Glauber dynamics of the hard-core gas on the Lieb lattice

Every site of the Lieb lattice (each corner site has 4 neighbours; each edge site has 2 neighbours) has a particle (●) or none (○). A configuration's weight has a factor 0 per bond with both ends occupied, 2/3 per particle on corner sites and 1/4 per particle on edge sites. At rate 1 each site is redrawn given the rest. Bound the generator's least nonzero decay rate Δ, for all large periodic systems whose sides are multiples of 6 cells.

All bounds and ranges are rounded outwards (lower limits down, upper ones up). The percentage width comes from the printed bounds.

Dobrushin's bound. A one-site difference between two coupled copies heals at rate 1. It spreads to a neighbour no faster than its influence, the total variation by which it changes that neighbour's law. So Δ ≥ 1 − Σ influence. Throughout, outside neighbours are treated as independent, even if shared or adjacent, which only adds cases. A site's law, as one neighbour (the partner) changes, with one row for each value of its odds:
other neighbours | odds ●:○ without the partner | P(●) if the partner is ●, ○ | influence
corner site:
●●● | 0:1 | 0, 0 | 0
○○○ | 2:3 | 0, 2/5 | 2/5
edge site:
● | 0:1 | 0, 0 | 0
○ | 1:4 | 0, 1/5 | 1/5
Here 1 − max(4·1/5, 2·2/5) gives Δ ≥ 1/5.

Pairs. Minus the generator is a sum H of projectors hₓ = 1 − (conditional average over site x), which commute unless adjacent, so H² ≥ H + Σ{h,h′} over bonds. Also {h,h′} ≥ −c(th + h′/t) for any t > 0, with c the two sites' maximal correlation given the rest. The largest distinct values:
their odds without each other | joint weights | c²
2:3, 1:4 | [[0,8], [3,12]] | 24²/(8·15·3·20) = 2/25
So c ≤ 0.2829. Then weighting corner and edge sites 7:5 multiplies each term by the neighbour's weight over the site's, and 1 − max((20/7)·0.2829, (14/5)·0.2829) gives Δ ≥ 0.191.

The coefficient of h may depend on the other sites, which h leaves alone. An exact check shows {h,h′} + ah + a′h′ ≥ 0 with these a, listed by the site's odds without its partner, for partner ●, ○ (a dash where h vanishes):
edge site: 1:4 → –, 0.401
corner site: 2:3 → –, 0.201
Over its bonds, a site's a add up to 4·0.201 = 0.804 amid ○○○○ (corner); 2·0.401 = 0.802 amid ○○ (edge). The largest possible sum is 0.804, so Δ ≥ 0.196.

Clusters. A semidefinite program shares the products in H² among the bonds and the connected sets of k sites, so that each set's Σb{h,h′} + Σah is ≥ 0 for every boundary. Then Δ ≥ 1 − Σa, summed over the sets that contain a site.
k | shapes | boundary cases | Δ ≥ (each a constant) | Δ ≥ (each a depends on the neighbours) | unknowns in the latter | seconds
2 | 1 | 3 | 0.199 | 0.199 | 2 | 0.01
3 | 2 | 11 | 0.352 | 0.352 | 10 | 0.03
4 | 2 | 18 | 0.378 | 0.378 | 16 | 0.08
5 | 4 | 36 | 0.404 | 0.404 | 35 | 0.2
Without the positive products of non-neighbours, k = 5 gives 0.261.

Upper bound. Δ ≤ ⟨H²⟩/⟨H⟩ for any test function. Take Σεₓuₓ, with u = 1, 0 on ●, ○ and ε alternating in sign. With dₓ = hₓuₓ, the ratio is 1 + 2Σ_bonds Re(ε*ε′)⟨dd′⟩/Σ_sites |ε|²⟨d²⟩. Each average lies between its extremes over all boundary conditions of a surrounding patch:
patch | ⟨d²⟩ corner | ⟨d²⟩ edge | ⟨dd′⟩ | Δ ≤
6 sites (0.02 s) | 0.128 to 0.221 | 0.066 to 0.126 | 0.0164 to 0.0418 | 0.723
10 sites (0.04 s) | 0.128 to 0.166 | 0.0693 to 0.0977 | 0.0164 to 0.0294 | 0.637
14 sites (0.06 s) | 0.134 to 0.166 | 0.0828 to 0.0977 | 0.018 to 0.0242 | 0.602
20 sites (2 s) | 0.145 to 0.166 | 0.0869 to 0.0965 | 0.0196 to 0.0238 | 0.564
Per cell, the last is 1 + (−8·0.0196)/(0.166 + 2·0.0965). So 0.404 ≤ Δ ≤ 0.564, a width of 28% of the upper bound.